Sturm sequences for two spins 3 in opposite fields

Two spins 3 with total Sᶻ = 0 have H = JS₁ᶻS₂ᶻ + b(S₁ᶻ − S₂ᶻ) + g(S₁⁺S₂⁻ + h.c.). Enclose the two lowest levels E₀ and E₁ for
  (a) J = 1, b = 1, g = 2
  (b) J = −2, b = −1, g = 3
  (c) J = 1, b = −3, g = 1
  (d) J = −1, b = 1, g = 1

Bounds are rounded outwards (lower ones down, upper ones up). Percentages come from the rounded numbers as printed, and are rounded up.

(a) In the states with S₁ᶻ = k − 3, for k = 0 to 6, H is tridiagonal, and the squared element from k to k + 1 is cₖ = g²(k + 1)²(6 − k)². The diagonal is d = (−15, −8, −3, 0, 1, 0, −3), and c = (144, 400, 576, 576, 400, 144). With √c ≤ (12, 20, 24, 24, 20, 12), Gershgorin gives E₀ ≥ −48. Gaussian elimination writes H − E as a sum of squares, weighted by the pivots q₀ = d₀ − E and qₖ₊₁ = dₖ₊₁ − E − cₖ/qₖ. By Sylvester's law of inertia, as many are negative as there are levels below E. They are exact fractions, shown rounded:
E | pivots (rounded) | levels below E
−41.6 | 26.60, 28.19, 24.41, 18.00, 10.60, 3.88, 1.45 | 0
−41.5 | 26.50, 28.07, 24.25, 17.75, 10.04, 1.66, −48.11 | 1
−27.9 | 12.90, 8.74, −20.88, 55.48, 18.52, 6.30, 2.04 | 1
−27.8 | 12.80, 8.55, −21.98, 54.00, 18.13, 5.74, −0.28 | 2
So −41.6 < E₀ < −41.5 and −27.9 < E₁ < −27.8. E₁ − E₀ is 13.7 to within 0.8%.

(b) The diagonal is d = (24, 12, 4, 0, 0, 4, 12), and c = (324, 900, 1296, 1296, 900, 324). With √c ≤ (18, 30, 36, 36, 30, 18), Gershgorin gives E₀ ≥ −72.
E | pivots (rounded) | levels below E
−58 | 82.00, 66.05, 48.37, 31.21, 16.47, 7.37, 26.01 | 0
−57 | 81.00, 65.00, 47.15, 29.52, 13.09, −7.75, 110.81 | 1
−29 | 53.00, 34.89, 7.20, −150.94, 37.59, 9.05, 5.22 | 1
−28 | 52.00, 33.77, 5.35, −214.31, 34.05, 5.57, −18.21 | 2
So −58 < E₀ < −57 and −29 < E₁ < −28. E₁ − E₀ is 29 to within 3.5%.

(c) The diagonal is d = (9, 8, 5, 0, −7, −16, −27), and c = (36, 100, 144, 144, 100, 36). With √c ≤ (6, 10, 12, 12, 10, 6), Gershgorin gives E₀ ≥ −33.
E | pivots (rounded) | levels below E
−30.9 | 39.90, 38.00, 33.27, 26.57, 18.48, 9.49, 0.11 | 0
−30.8 | 39.80, 37.90, 33.16, 26.46, 18.36, 9.35, −0.05 | 1
−22.6 | 31.60, 29.46, 24.21, 16.65, 6.95, −7.78, 0.22 | 1
−22.5 | 31.50, 29.36, 24.09, 16.52, 6.79, −8.24, −0.13 | 2
So −30.9 < E₀ < −30.8 and −22.6 < E₁ < −22.5. E₁ − E₀ is 8.3 to within 1.3%.

(d) The diagonal is d = (3, 0, −1, 0, 3, 8, 15), and c = (36, 100, 144, 144, 100, 36). With √c ≤ (6, 10, 12, 12, 10, 6), Gershgorin gives E₀ ≥ −24.
E | pivots (rounded) | levels below E
−19.3 | 22.30, 17.69, 12.65, 7.91, 4.10, 2.92, 21.96 | 0
−19.2 | 22.20, 17.58, 12.51, 7.69, 3.48, −1.58, 57.04 | 1
−9.1 | 12.10, 6.12, −8.23, 26.60, 6.69, 2.15, 7.32 | 1
−9 | 12.00, 6.00, −8.67, 25.62, 6.38, 1.32, −3.23 | 2
So −19.3 < E₀ < −19.2 and −9.1 < E₁ < −9. E₁ − E₀ is 10.2 to within 1.0%.